Eleven quantum particles joined as a 6-clique with a tail of five: bounds from springs

Eleven distinguishable particles of mass 1 move in the three-dimensional continuum at zero total momentum. They are bonded along 1–2, 1–3, 1–4, 1–5, 1–6, 2–3, 2–4, 2–5, 2–6, 3–4, 3–5, 3–6, 4–5, 4–6, 5–6, 6–7, 7–8, 8–9, 9–10, 10–11, and H = Σpᵢ²/2mᵢ + Σ_bonds v(r), with ħ = 1. Bound the ground-state energy E for v = −1/r and v = r⁶.

Bounds are rounded outwards (lower ones down, upper ones up), and the constants in their formulas in the safe direction. Percentages come from the printed numbers.

If the kinetic energy is at least Σap², with each p conjugate to its bond, then E is at least the sum of the lowest levels e(a) of ap² + v. The naive split divides each particle's 1/2m equally among its bonds. Any springs kr²/2 on the bonds give a split that wastes nothing: if their ground state has ⟨r²⟩ = (3/2)D on a bond, then a = kD²/2 and p = Σₗ⟨rₗ·r⟩pₗ/⟨r²⟩ (optimized Hall–Post). In the tables D, a and e are rounded down in turn, and sums count each bond of a row. For k = 1 the normal modes' z = ω² solve (z − 6)⁴(z⁶ − 16z⁵ + 91z⁴ − 232z³ + 266z² − 116z + 11) = 0, and are 0.129, 0.707, 1.68, 2.78, 3.66, 6, 6, 6, 6, 7.04, so Σω = ΣD ≈ 18.53.
bonds | naive a | D | a
1–2, 1–3, 1–4, 1–5, 2–3, 2–4, 2–5, 3–4, 3–5, 4–5 | 1/10 + 1/10 = 1/5 | 0.81649 | 0.33332
1–6, 2–6, 3–6, 4–6, 5–6 | 1/10 + 1/12 = 11/60 | 0.79892 | 0.31913
6–7 | 1/12 + 1/4 = 1/3 | 1.17222 | 0.68704
7–8 | 1/4 + 1/4 = 1/2 | 1.26737 | 0.80311
8–9 | 1/4 + 1/4 = 1/2 | 1.27973 | 0.81885
9–10 | 1/4 + 1/4 = 1/2 | 1.29283 | 0.83570
10–11 | 1/4 + 1/2 = 3/4 | 1.35800 | 0.92208

For v = −1/r, scaling gives e(a) = −0.25/a. The best springs obey k ∝ 1/D^(3/2), solved by iteration (0.2 s) and rounded.
bond | naive e | e at k = 1 | tuned k | D | a | e
1–2 (×10) | −1.250 | −0.7501 | 0.99 | 0.8199 | 0.3327 | −0.7515
1–6 (×5) | −1.364 | −0.7834 | 1 | 0.8138 | 0.3311 | −0.7551
6–7 | −0.750 | −0.3639 | 0.16 | 2.7816 | 0.6189 | −0.4040
7–8 | −0.500 | −0.3113 | 0.081 | 4.3366 | 0.7616 | −0.3283
8–9 | −0.500 | −0.3054 | 0.069 | 4.8422 | 0.8089 | −0.3091
9–10 | −0.500 | −0.2992 | 0.062 | 5.1953 | 0.8367 | −0.2988
10–11 | −0.334 | −0.2712 | 0.048 | 6.1545 | 0.9090 | −0.2751
Summing over bonds gives E ≥ −21.904 (naive), −12.9690 (k = 1) and −12.9058 (tuned k). Parabolas α + 0.301 kr²/2 that touch v lie above it, so envelope theory gives Σα + (3/2)Σω ≤ −17.201 + 20.902 × √0.301, and E ≤ −5.733. A Gaussian with variances sD has ⟨H⟩ ≤ 5.2255/s − 15.129/√s, so E ≤ −10.950 at s = 0.477. Write it as exp(−ρ²/4s). Any function of this hyperradius ρ sees at most −0.69674∇² − 80.772/ρ in 30 dimensions, the operator that reproduces those terms, so E ≤ −11.134.
Thus −12.9058 ≤ E ≤ −11.134. Relative to the best upper bound, the three splits fall short by 97%, 16% and 16%, and the envelope misses by 49%. Tuning the springs closes 3% of the gap left at k = 1.

For v = r⁶, scaling gives e(a) ≥ 4.33859 a^(3/4). The best springs obey k ∝ D², solved by iteration (0.1 s) and rounded.
bond | naive e | e at k = 1 | tuned k | D | a | e
1–2 (×10) | 1.297 | 1.9032 | 0.6 | 1.05703 | 0.33519 | 1.9112
1–6 (×5) | 1.215 | 1.8421 | 0.58 | 1.03508 | 0.31070 | 1.8055
6–7 | 1.903 | 3.2740 | 0.88 | 1.27219 | 0.71212 | 3.3632
7–8 | 2.579 | 3.6806 | 0.94 | 1.31212 | 0.80917 | 3.7015
8–9 | 2.579 | 3.7346 | 0.94 | 1.32017 | 0.81913 | 3.7356
9–10 | 2.579 | 3.7921 | 0.95 | 1.32550 | 0.83455 | 3.7882
10–11 | 3.496 | 4.0824 | 1 | 1.35972 | 0.92441 | 4.0902
Summing over bonds gives E ≥ 32.181 (naive), 46.8062 (k = 1) and 46.8182 (tuned k). Parabolas α + 5 kr²/2 that touch v lie below it, so envelope theory gives Σα + (3/2)Σω ≥ −17.391 + 23.335 × √5, and E ≥ 34.787. A Gaussian with variances sD has ⟨H⟩ ≤ 5.8338/s + 3025.8 s³, so E ≤ 48.854 at s = 0.159. Functions of its hyperradius see at most −0.77784∇² + 0.092703 ρ⁶ in 30 dimensions, so E ≤ 48.476.
Thus 46.8182 ≤ E ≤ 48.476. Relative to the best upper bound, the three splits fall short by 34%, 3.4% and 3.4%, and the envelope misses by 28%. Tuning the springs closes under 1% of the gap left at k = 1.